Spin conditions in density-matrix bounds: IrO⁺, (6e, 7o)

The bond length is set to 1.66 Å. H is the Coulomb Hamiltonian of 6 electrons in the 7 natural orbitals of a CASSCF/def2-SVP (core potential on Ir) solution, averaged equally over ³A₂ and ⁵A₂, with 9 inner orbitals (5 a₁, 2 b₁, 2 b₂) kept full. This finite model is defined by its integrals in double precision, and its lower bounds say nothing about the continuum.

Orbitals (C2v labels; main atomic weights; outer means beyond the valence shells):
1 (a₂), 2 (a₁): Ir 5dδ
3 (b₁): π*; Ir 5d 70%, O 2p 29%
4 (b₂): π*; O 2p 84%, Ir 5d 16%
5 (a₁): σ on Ir; Ir 5d 48%, Ir 6s 39%
6 (b₂), 7 (b₁): outer Ir f

The determinant Φ with occupations |2211000⟩ and unpaired spins up lies at −177.8254 hartree. E is H's lowest triplet eigenvalue, in millihartree (mEh) from there, and −E will be called the correlation energy. How much does each way of imposing the spin tighten the lower bound, and can the bounds order the triplet and the quintet of this H?

Energy bounds are rounded outwards (lower ones down, upper ones up). The gaps and percentages that follow come from the printed numbers.

⟨H⟩ is linear in the one- and two-electron density matrices (the moments), so its minimum under conditions that every state obeys is a lower bound, here certified in interval arithmetic. The minimizing moments are called the optimum. With annihilators a, occupations n = a†a and their total N, ⟨B†B⟩ ≥ 0 for any linear combination B of monomials aa (D), a†a† (Q) or a†a (G). For aaa (T1) or a†aa (T2), the three-electron terms cancel in ⟨B†B + BB†⟩ ≥ 0. T2′ is ⟨B†B + CC†⟩ ≥ 0, where C is of type a†aa and B adds single annihilators to it.

Full CI (150 ³A₂ functions) gives a state Ψ with the leading weights |2211000⟩ 0.880, |2011200⟩ 0.055, |0211200⟩ 0.052, |2111100⟩ 0.0063, |1111011⟩ 0.0032, |0211020⟩ 0.00054 and occupations 1.889, 1.877, 1.000, 1.000, 0.222, 0.005, 0.005. Ψ proves E ≤ −39.898 and is numerically exact, so a lower bound's gap to that is its own slack. The lowest singlet (¹A₂, led by |2211000⟩ 0.827, |2111100⟩ 0.067) is at most −13.9, the lowest quintet (⁵A₂, led by |2111100⟩ 0.997, |1011111⟩ 0.0019) is at most −52.934 and the lowest septet (⁷B₂, led by |1111110⟩ 1.00) is at most 1327.8.

With only ⟨X(N − 6)⟩ = 0, for X = 1 or a†a, every spin is admitted, so the quintet caps the bound at −52.934. ⟨X(S_z − 1)⟩ = 0 admits every S ≥ 1, so the quintet caps that bound at −52.934. ⟨S²⟩ = 2 on spin-averaged moments admits mixtures, such as 2/3 singlet and 1/3 quintet (2/3×0 + 1/3×6 = 2). Those trial states give 2/3×(−13.9) + 1/3×(−52.934) ≈ −26.9, which is above E, so this mixture does no harm. One can also fix ⟨S²⟩ together with any S_z of the triplet. In the top component, S_z = 1, which is Ψ's and has 4 ↑ and 2 ↓ electrons, ⟨S₋S₊⟩ = 2 − 1×2 = 0, so ⟨XS₊⟩ = 0 as well.

Lower bounds on E, with gaps over the correlation energy (– was not run):
imposed | moments | DQG | DQG+T1 | DQG+T1+T2′ | seconds | ⟨S²⟩ at DQG
no spin | 197 | −58.63 (47%) | −57.25 (43%) | −53.14 (33%) | 0.09/0.2/0.9 | 5.81
S², averaged | 197 | −48.13 (21%) | −43.22 (8.3%) | −40.133 (0.59%) | 0.1/0.2/0.8 | 2.00
S_z = 1 alone | 483 | −56.99 (43%) | −55.59 (39%) | – | 0.3/0.6 | 5.99
S², S_z = 0 | 483 | −47.13 (18%) | −42.38 (6.2%) | – | 0.3/0.5 | 2.00
S², S_z = 1, S₊ | 483 | −41.707 (4.5%) | −40.636 (1.8%) | −39.925 (0.068%) | 0.3/0.6/3.9 | 2.00

The top component closes 78% of the averaged DQG gap. In a true triplet, the projection theorem gives that component's n↑, n↓ = n/2 ± 1/2 ⟨s·S⟩ for an orbital with occupation n and spin s. At the DQG optima (uncertified):
orbital | n↑, n↓ in Ψ | top component | averaged n | averaged ⟨s·S⟩ | implied n↑, n↓
1 | 0.945, 0.944 | 0.943, 0.922 | 1.801 | 0.032 | 0.917, 0.885
2 | 0.942, 0.936 | 0.940, 0.922 | 1.770 | 0.030 | 0.900, 0.870
3 | 0.995, 0.005 | 0.991, 0.019 | 1.016 | 1.106 | 1.061, −0.045
4 | 0.999, 0.001 | 0.983, 0.017 | 1.018 | 0.777 | 0.898, 0.121
5 | 0.114, 0.108 | 0.137, 0.115 | 0.384 | 0.061 | 0.223, 0.162
6 | 0.003, 0.003 | 0.003, 0.003 | 0.006 | −0.004 | 0.001, 0.005
7 | 0.003, 0.003 | 0.003, 0.003 | 0.005 | −0.002 | 0.002, 0.004
No triplet has n₃↑ = 1.061 or n₃↓ = −0.045.

With S_z = 1 alone, the DQG optimum breaks ⟨XS₊⟩ = 0 for X = a†₅↓a₅↑.
term of XS₊ | Ψ | that optimum
a†₁↑a†₅↓a₅↑a₁↓ | 0.000 | 0.098
a†₂↑a†₅↓a₅↑a₂↓ | 0.001 | 0.163
a†₃↑a†₅↓a₅↑a₃↓ | −0.002 | 0.246
a†₄↑a†₅↓a₅↑a₄↓ | 0.001 | 0.240
n₅↓ − n₅↑n₅↓ | 0.001 | 0.250
a†₅↓a†₆↑a₆↓a₅↑ | 0.000 | 0.000
a†₅↓a†₇↑a₇↓a₅↑ | 0.000 | 0.000
sum | 0.001 (0 before rounding) | 0.997

Even in the top component, the DQG optimum violates T1, for example on orbitals 1, 2 [Ir 5dδ] and 3, 4 [π*]. Take B₁ = a₄↑a₂↓a₁↓ and B₂ = a₄↓a₄↑a₃↓ (braces are anticommutators).
rounded mean of | Ψ | DQG
{B₁†, B₁} = n₁↓n₂↓n₄↑ + (1−n₁↓)(1−n₂↓)(1−n₄↑) = 1 − n₁↓ − n₂↓ − n₄↑ + n₁↓n₂↓ + n₁↓n₄↑ + n₂↓n₄↑ | 0.882 | 0.866
{B₂†, B₂} = n₃↓n₄↑n₄↓ + (1−n₃↓)(1−n₄↑)(1−n₄↓) | 0.000 | −0.001
{B₁†, B₂} = −[n₄↑ + (1−n₄↑)]a†₁↓a†₂↓a₄↓a₃↓ = −a†₁↓a†₂↓a₄↓a₃↓ | 0.016 | 0.083
The last column's −0.001 for B₂ is already impossible, and the cross term makes it worse. For B = B₁ − 7B₂, ⟨B†B + BB†⟩ = 0.866 − 49×0.001 − 14×0.083 = −0.345, against 0.658 in Ψ. Alone, this 2×2 block gives E ≥ −41.274, closing 24% of the gap.

There too, the DQG optimum violates T2, for example on orbitals 1, 2 [Ir 5dδ] and 3, 4 [π*]. Take B₁ = a†₃↓a₄↑a₂↓ and B₂ = a†₁↓a₄↓a₄↑.
rounded mean of | Ψ | DQG
{B₁†, B₁} = n₂↓(1−n₃↓)n₄↑ + (1−n₂↓)n₃↓(1−n₄↑) = n₃↓ − n₂↓n₃↓ + n₂↓n₄↑ − n₃↓n₄↑ | 0.936 | 0.922
{B₂†, B₂} = (1−n₁↓)n₄↑n₄↓ + n₁↓(1−n₄↑)(1−n₄↓) | 0.000 | −0.001
{B₁†, B₂} = [n₄↑ + (1−n₄↑)]a†₁↓a†₂↓a₄↓a₃↓ = a†₁↓a†₂↓a₄↓a₃↓ | −0.016 | −0.083
The last column's −0.001 for B₂ is already impossible, and the cross term makes it worse. For B = B₁ + 7B₂, ⟨B†B + BB†⟩ = 0.922 − 49×0.001 − 14×0.083 = −0.289, against 0.712 in Ψ. Alone, this 2×2 block gives E ≥ −41.445, closing 14% of the gap.

With averaged moments, the DQG optimum violates T1, for example on orbitals 4 [π*] and 5 [σ on Ir]. For B = a₅↑a₄↓a₄↑, {B†, B} = n₄↑n₄↓n₅↑ + (1−n₄↑)(1−n₄↓)(1−n₅↑) = 1 − n₄↑ − n₄↓ − n₅↑ + n₄↑n₄↓ + n₄↑n₅↑ + n₄↓n₅↑ has the rounded mean 0.000 in the averaged Ψ, but −0.047 in that optimum.

The quintet is bounded with averaged moments and ⟨S²⟩ = 6. With the top component's bounds and the two trial energies, that encloses its height above the triplet.
conditions | quintet ≥ | at least | at most
DQG | −58.24 | −58.24 − (−39.898) = −18.342 | −52.934 − (−41.707) = −11.227
DQG+T1 | −56.45 | −56.45 − (−39.898) = −16.552 | −52.934 − (−40.636) = −12.298
DQG+T1+T2′ | −53.125 | −53.125 − (−39.898) = −13.227 | −52.934 − (−39.925) = −13.009
DQG proves that the quintet is the lower of the two in these orbitals, and the last rung pins the splitting to a width of 0.218, or 1.7% of the trial energies' difference.